Exact dimer ground states of a spin-(1, 1, 1, 1, ½) chain with two dimers and a lone spin per cell

Each cell n ∈ ℤ has spins aₙ, bₙ, cₙ, dₙ and fₙ of lengths 1, 1, 1, 1 and ½ (ħ = 1), in that order. With Tₙ = aₙ + bₙ and Uₙ = cₙ + dₙ,

H = D + λV, D = Σₙ [0.5 Tₙ² + Uₙ²], V = Σₙ [fₙ·Tₙ₊₁ + cₙ·Tₙ + aₙ₊₁·Tₙ].

Singlets on these dimers have energy 0. Bracket the range −λ₋ ≤ λ ≤ λ₊ in which no state is lower.

Bounds are rounded outwards (lower ones down, upper ones up), but values after ≈ are rounded to the nearest. Percentages come from the printed bounds.

If C is a spin, or a sum of spins, outside a dimer of total spin T, and has length at most ℓ, then −r T²/2 ≤ C·T ≤ ℓ T²/2, with r = 1 for ℓ = ½ and ℓ + 1 otherwise, the triplet being the worst case. H ≥ 0 as long as each dimer's term in D pays for its terms in λV.

For λ > 0, the terms of V, grouped by dimer, obey (fₙ₋₁ + cₙ + aₙ₊₁)·Tₙ ≥ −(7/2) Tₙ²/2, so λ₊ ≥ 2/7.

Any state with ⟨λV⟩ < 0 wins once |λ| > ⟨D⟩/|⟨V⟩|. Trial states that gained little or nothing are left out. As a product state that repeats every two cells, couple c₁ with d₁ to a singlet, so that ⟨c₁·d₁⟩ = −2; likewise c₂ with d₂; couple f₁ + a₂ (spin 3/2) with b₂ to total spin ½, pointing down, so that ⟨f₁·b₂⟩ = −5/6, ⟨a₂·b₂⟩ = −5/3, ⟨fᶻ₁⟩ = −5/18, ⟨aᶻ₂⟩ = −5/9 and ⟨bᶻ₂⟩ = 1/3; likewise f₂ + a₃ with b₃, pointing up. Per cell this has ⟨D⟩ = 1/3 and ⟨V⟩ = −37/81, so λ₊ ≤ 27/37 ≈ 0.7297. The best state of a finite run, with singlets and unpolarized lone spins elsewhere, gives λ₊ ≤ 0.6989 on f₁…d₂ (total spin ½), 0.6590 on a₁…b₂ (½) and 0.4796 on f₁…b₃ (0). Sharing each term among its copies in a cluster, equally or optimally, gives these lower bounds on λ₊:

best cluster tried of each length | equal shares | optimized | short of 0.4796 by | time
f₁…a₃ | 0.368 | 0.368 | 23% | 0.08 s
d₁…a₃ | 0.368 | 0.368 | 23% | 0.4 s
f₁…c₃ | 0.317 | 0.369 | 23% | 5 s

So 0.369 ≤ λ₊ ≤ 0.4796. The lower bound comes from the row f₁…c₃, and the upper from the finite run f₁…b₃, by separate certificates that are not printed.

For λ < 0, the terms of −V, grouped by dimer, obey −(fₙ₋₁ + cₙ + aₙ₊₁)·Tₙ ≥ −(5/2) Tₙ²/2, so λ₋ ≥ 2/5.

As a product state that repeats every cell, couple b₁ + c₁ (spin 2) with d₁ to total spin 1, pointing up, so that, for example, ⟨b₁·d₁⟩ = −3/2, ⟨bᶻ₁⟩ = 3/4 and ⟨dᶻ₁⟩ = −1/2; point a₁, f₁ up. Per cell this has ⟨D⟩ = 15/4 and ⟨V⟩ = 35/8, so λ₋ ≤ 6/7 ≈ 0.8571. Finite runs give λ₋ ≤ 0.6977 on f₁…b₃ (total spin 2). Matrix-product states of bond dimension χ give λ₋ ≤ 1.2098/1.9011 ≤ 0.6364 (χ = 8), 0.7966/1.3103 ≤ 0.608 (χ = 16) and 0.7924/1.3070 ≤ 0.6063 (χ = 32). Clusters give these lower bounds on λ₋:

best cluster tried of each length | equal shares | optimized | short of 0.6063 by | time
a₁…b₂ | 0.491 | 0.566 | 6.6% | 0.1 s
f₁…b₃ | 0.444 | 0.568 | 6.3% | 0.4 s
f₁…c₃ | 0.458 | 0.568 | 6.3% | 6 s

So 0.568 ≤ λ₋ ≤ 0.6063. The lower bound comes from the row f₁…b₃, and the upper from the state with χ = 32, by separate certificates that are not printed.